When does the triangular well first bind in four dimensions, ℓ = 0? Pointwise and averaged bounds

Take H = −∇² − g v(r) (ħ = 1, mass ½) in the continuum in four dimensions, with v(r) = 1 − r for r < 1 and v = 0 beyond. Bound states with ℓ = 0 appear at g = g₁, g₂, …. Write the radial function at zero energy as f, and bound g₁ by iterating from f₀ = 1. Compare the start 1 − r⁴/3, and the case of ℓ = 1.

Bounds are rounded outwards (lower ones down, upper ones up), and Temple's parameter ρ is rounded down. Errors and gaps come from the printed numbers.

Let h = Gf be the bounded solution of −h″ − 3h′/r = v f on r ≤ 1 with h′(1) = −2h(1), which joins on to the radial function 1/r² outside. G has a positive kernel and eigenvalues 1/gⱼ, so g₁ lies between the extremes of f/Gf for any positive f (Collatz–Wielandt). Put fₙ₊₁ = Gfₙ.

v f₀ = 1 − r
f₁ = 1/12 − r²/8 + r³/15
f₀/f₁ has its minimum 1/(1/12) = 12 at r = 0, and has its maximum 1/(1/40) = 40 at r = 1. Indeed f₀ − 12f₁ = r²(15 − 8r)/10 ≥ 0.
v f₁ = 1/12 − r/12 − r²/8 + 23r³/120 − r⁴/15
f₂ = 71/14400 − r²/96 + r³/180 + r⁴/192 − 23r⁵/4200 + r⁶/720
f₁/f₂ has its minimum (1/12)/(71/14400) = 1200/71 ≈ 16.901 at r = 0, and has its maximum (1/40)/(1/840) = 21 at r = 1.
v f₂ = 71/14400 − 71r/14400 − r²/96 + 23r³/1440 − r⁴/2880 − 359r⁵/33600 + 173r⁶/25200 − r⁷/720
f₃ = 211/793800 − 71r²/115200 + 71r³/216000 + r⁴/2304 − 23r⁵/50400 + r⁶/138240 + 359r⁷/2116800 − 173r⁸/2016000 + r⁹/71280
f₂/f₃ has its minimum (71/14400)/(211/793800) = 31311/1688 ≈ 18.549 at r = 0, and has its maximum (1/840)/(16211/266112000) = 316800/16211 ≈ 19.542 at r = 1. Then f₄ is found in the same way, but not written out.

G is symmetric, so aᵢ₊ⱼ = ∫₀¹ r³ v fᵢ fⱼ dr depends only on i + j, and each aₖ/aₖ₊₁ is a Rayleigh quotient above g₁.
a₀ = 1/4 − 1/5 = 1/20 = 0.05
a₁ = 1/48 − 1/60 − 1/48 + 23/840 − 1/120 = 1/420 ≈ 0.002380952, a₀/a₁ = 21
a₂ = 16211/133056000 ≈ 0.0001218359, a₁/a₂ = 316800/16211 ≈ 19.54229
a₃ = 65603/10378368000 ≈ 6.321129×10⁻⁶, a₂/a₃ = 1264458/65603 ≈ 19.27439
a₄ ≈ 3.289548×10⁻⁷, a₃/a₄ ≈ 19.21580

Temple's inequality needs a number ρ ≤ g₂. Here Tr G = ∫₀¹ r v dr/2 = 1/12 ≈ 0.083333, so g₁ ≤ a₁/a₂ ≤ 19.55 gives g₂ ≥ 1/(1/12 − 1/19.55) ≥ 31. With ρ = 31, g₁ ≥ (ρaₖ₊₁ − aₖ)/(ρaₖ₊₂ − aₖ₊₁) if the numerator is positive, and k = 0 gives about 0.0238095/0.00139596. The row for fₙ gives the extremes of fₙ₋₁/fₙ, and then Temple's lower and Rayleigh's upper bound from the unrounded moments up to a₂ₙ, each pair with its relative gap.

iterate | least ratio | greatest | gap/g₁ | Temple | Rayleigh | gap/g₁
f₁ | 12.0 | 40.0 | 146% | 17.0 | 19.55 | 13%
f₂ | 16.9 | 21.0 | 21% | 19.120 | 19.216 | 0.50%
f₃ | 18.54 | 19.55 | 5.3% | 19.1937 | 19.1991 | 0.028%
f₄ | 19.02 | 19.275 | 1.3% | 19.19775 | 19.198053 | 0.0016%

A validated node count gives 19.1979942 < g₁ < 19.1979943, and g₂ ≈ 79.80. Measured from the middle of that interval, the last step divided the least ratio's error by 3.7 and Rayleigh's by 19. Knowing g₂ ≥ 79.7 would raise Temple's bound at f₂ to 19.19718, and cut its error from 0.41% to 0.0042%.

Starting instead from f₀ = 1 − r⁴/3:
v f₀ = 1 − r − r⁴/3 + r⁵/3
f₁ = 5/63 − r²/8 + r³/15 + r⁶/144 − r⁷/189
f₀/f₁ has its minimum 1/(5/63) = 63/5 = 12.6 at r = 0, and has its maximum (2/3)/(49/2160) = 1440/49 ≈ 29.388 at r = 1. Indeed f₀ − (63/5)f₁ = r²(1890 − 1008r − 400r² − 105r⁴ + 80r⁵)/1200 ≥ 0.
v f₁ = 5/63 − 5r/63 − r²/8 + 23r³/120 − r⁴/15 + r⁶/144 − 37r⁷/3024 + r⁸/189
f₂ = 7183/1555200 − 5r²/504 + r³/189 + r⁴/192 − 23r⁵/4200 + r⁶/720 − r⁸/11520 + 37r⁹/299376 − r¹⁰/22680
f₁/f₂ has its minimum (5/63)/(7183/1555200) = 864000/50281 ≈ 17.183 at r = 0, and has its maximum (49/2160)/(2201/1995840) = 45276/2201 ≈ 20.571 at r = 1.
a₀ = 1/4 − 1/5 − 1/12 + 2/27 + 1/108 − 1/117 = 97/2340 ≈ 0.04145299
a₁ = 3061/1496880 ≈ 0.002044920, a₀/a₁ = 806652/39793 ≈ 20.27120
a₂ ≈ 0.0001052713, a₁/a₂ ≈ 19.42524
So a₁/a₂ gives g₁ ≤ 19.43, an error of 1.2% instead of 1.8%, and f₁/f₂ lies between 17.1 and 20.6, a gap of 18% instead of 21%.

For ℓ = 1, the radial function is r f, −h″ − 5h′/r = v f with h′(1) = −4h(1), and aᵢ₊ⱼ = ∫₀¹ r⁵ v fᵢ fⱼ dr. From f₀ = 1:
v f₀ = 1 − r
f₁ = 1/24 − r²/12 + r³/21
f₀/f₁ has its minimum 1/(1/24) = 24 at r = 0, and has its maximum 1/(1/168) = 168 at r = 1. Indeed f₀ − 24f₁ = 2r²(7 − 4r)/7 ≥ 0.
v f₁ = 1/24 − r/24 − r²/12 + 11r³/84 − r⁴/21
f₂ = 11/10080 − r²/288 + r³/504 + r⁴/384 − 11r⁵/3780 + r⁶/1260
f₁/f₂ has its minimum (1/24)/(11/10080) = 420/11 ≈ 38.182 at r = 0, and has its maximum (1/168)/(11/120960) = 720/11 ≈ 65.455 at r = 1.
a₀ = 1/6 − 1/7 = 1/42 ≈ 0.02380952
a₁ = 1/144 − 1/168 − 1/96 + 11/756 − 1/210 = 11/30240 ≈ 0.0003637566, a₀/a₁ = 720/11 ≈ 65.45455
a₂ = 37/5675670 ≈ 6.519054×10⁻⁶, a₁/a₂ = 33033/592 ≈ 55.79899
a₃ ≈ 1.222339×10⁻⁷, a₂/a₃ = 3978240/74593 ≈ 53.33262
a₄ ≈ 2.326475×10⁻⁹, a₃/a₄ ≈ 52.54039
Tr G² = 1/2240 ≈ 0.00044643 and g₁ ≤ a₁/a₂ ≤ 55.8 allow ρ = 89.3. Temple's quotient at f₂ is about (4.39643×10⁻⁶)/(8.55203×10⁻⁸), so the moments give 51.40 ≤ g₁ ≤ 52.55, while f₁/f₂ lies between 38.1 and 65.5. These gaps are 2.2% and 53% of the node count's g₁ ≈ 52.10.